An image state outside a dielectric in a pressing field and a parallel magnetic field

The image charge is 0.5, and its plane lies β = 3 behind the wall, so v = 0.125/(z + 3). In atomic units H = −½ d²/dz² + V on the continuum z > 0, with a hard wall at 0 and V = −v + 0.001z + 0.00005z², for B = 0.01 and an orbit centred on the wall. Enclose E, the lowest level.

Bounds are rounded outwards (lower ones down, upper ones up), and coefficients so as to lower each tangent and raise the parabola; even an exact value may get a small safety margin. Gaps and percentages come from the printed numbers.

Near 0, v ≈ 1/24 − (1/72)z, and far out v ≈ 0.125/z − 0.375/z². Since V ≥ −0.125/z, the Coulomb level with no nodes, n = 1, gives E ≥ −0.125²/(2·1²) = −1/128. V is convex in 1/z, so it lies above its tangent at z = 7, 0.01759 − 0.1446/z. Hence E ≥ 0.01759 − 0.1446²/(2·1²) ≥ 0.00713. V is concave in z², so it lies below the parabola −0.00904 + 0.0001448z² that touches at z = 9.5. Its frequency is ω = √0.0002896, so E ≤ −0.00904 + 1.5ω ≤ 0.01649.

The positive function ψ = z (z + 40)^(28.4) exp(−0.74z) has
  Hψ/ψ = V − 0.2738 + 0.03/z + 21.726/(z + 40) − 389.08/(z + 40)².
Interval arithmetic shows that this exceeds 0.0133 everywhere, so by Barta's theorem E does too.
Some values, each from the unrounded v:
z | z·v | V | tangent | parabola | Hψ/ψ
0.3 | 0.0114 | −0.0376 | −0.464 | −0.00903 | 0.0882
0.9 | 0.0288 | −0.0311 | −0.143 | −0.00892 | 0.0270
2 | 0.0500 | −0.0228 | −0.0547 | −0.00846 | 0.0151
4 | 0.0714 | −0.0131 | −0.0186 | −0.00672 | 0.0134
6 | 0.0833 | −0.00609 | −0.00651 | −0.00383 | 0.0135
9 | 0.0938 | 0.00263 | 0.00152 | 0.00269 | 0.0135
10 | 0.0962 | 0.00538 | 0.00313 | 0.00544 | 0.0135
20 | 0.109 | 0.0346 | 0.0104 | 0.0489 | 0.0163
40 | 0.116 | 0.117 | 0.0140 | 0.223 | 0.0548

Temple's E ≥ ⟨H⟩ − variance/(ρ − ⟨H⟩) needs a floor ρ under all but one level. The tangent at z = 12, with n = 2, gives 0.04393 − 0.3969²/(2·2²) ≥ 0.02423. Counting nodes in a staircase below V gives ρ = 0.0416. The trial φ = z (1 + 0.24z)exp(−0.24z) has Hφ = z (0.0864 − 0.006912z)exp(−0.24z) + Vφ, so ⟨H⟩ ≈ 0.012343 − 0.012088 + 0.008929 + 0.005022 = 0.014206, the first term being kinetic, with variance 2.88e-5. Subtracting 2.88e-5/0.0274 gives E ≥ 0.0131.

Lehmann's and Ritz's bounds from z (1 + αz)exp(−αz), with a geometric sequence of α chosen afresh in each row. The moments (uncertified) are Ritz's, and the variance is that of the mixture with the highest Temple bound. Gaps are relative to the last ⟨v⟩.
functions | first α | ratio | ⟨z⟩ | ⟨v⟩ | variance | lower | upper | gap/⟨v⟩ | seconds, given the α
1 | 0.24 | – | 8.93 | 0.0121 | 2.9e-5 | 0.0131 | 0.0143 | 0.099 | 0.1
2 | 0.28 | 1.3 | 8.76 | 0.0121 | 7.2e-6 | 0.01360 | 0.01387 | 0.022 | 0.02
3 | 0.33 | 1.2 | 8.63 | 0.0121 | 1.9e-6 | 0.013702 | 0.013765 | 0.0052 | 0.02
5 | 0.2 | 1.2 | 8.60 | 0.0121 | 3.2e-7 | 0.0137348 | 0.0137440 | 7.6e-4 | 0.03
8 | 0.3 | 1.2 | 8.60 | 0.0121 | 1.3e-8 | 0.01374226 | 0.01374254 | 2.3e-5 | 0.03
12 | 0.2 | 1.2 | 8.60 | 0.0121 | 1.5e-10 | 0.0137424676 | 0.0137424729 | 4.4e-7 | 0.05

So 0.0137424676 ≤ E ≤ 0.0137424729. Half of the variance comes from z < 10 with one function, and from z < 32 with 12. Relative to ⟨v⟩, the earlier lower bounds fall short of the best upper one by 178% (Coulomb), 55% (tangent) and 3.7% (Barta).

Some low levels:
level | tangent | parabola | lower | upper
1 | 0.00713 | 0.01649 | 0.013742 | 0.013743
2 | 0.02423 | 0.04616 | 0.042239 | 0.042242
3 | 0.03916 | 0.07215 | 0.067708 | 0.067734
No close enclosure was found for one more case.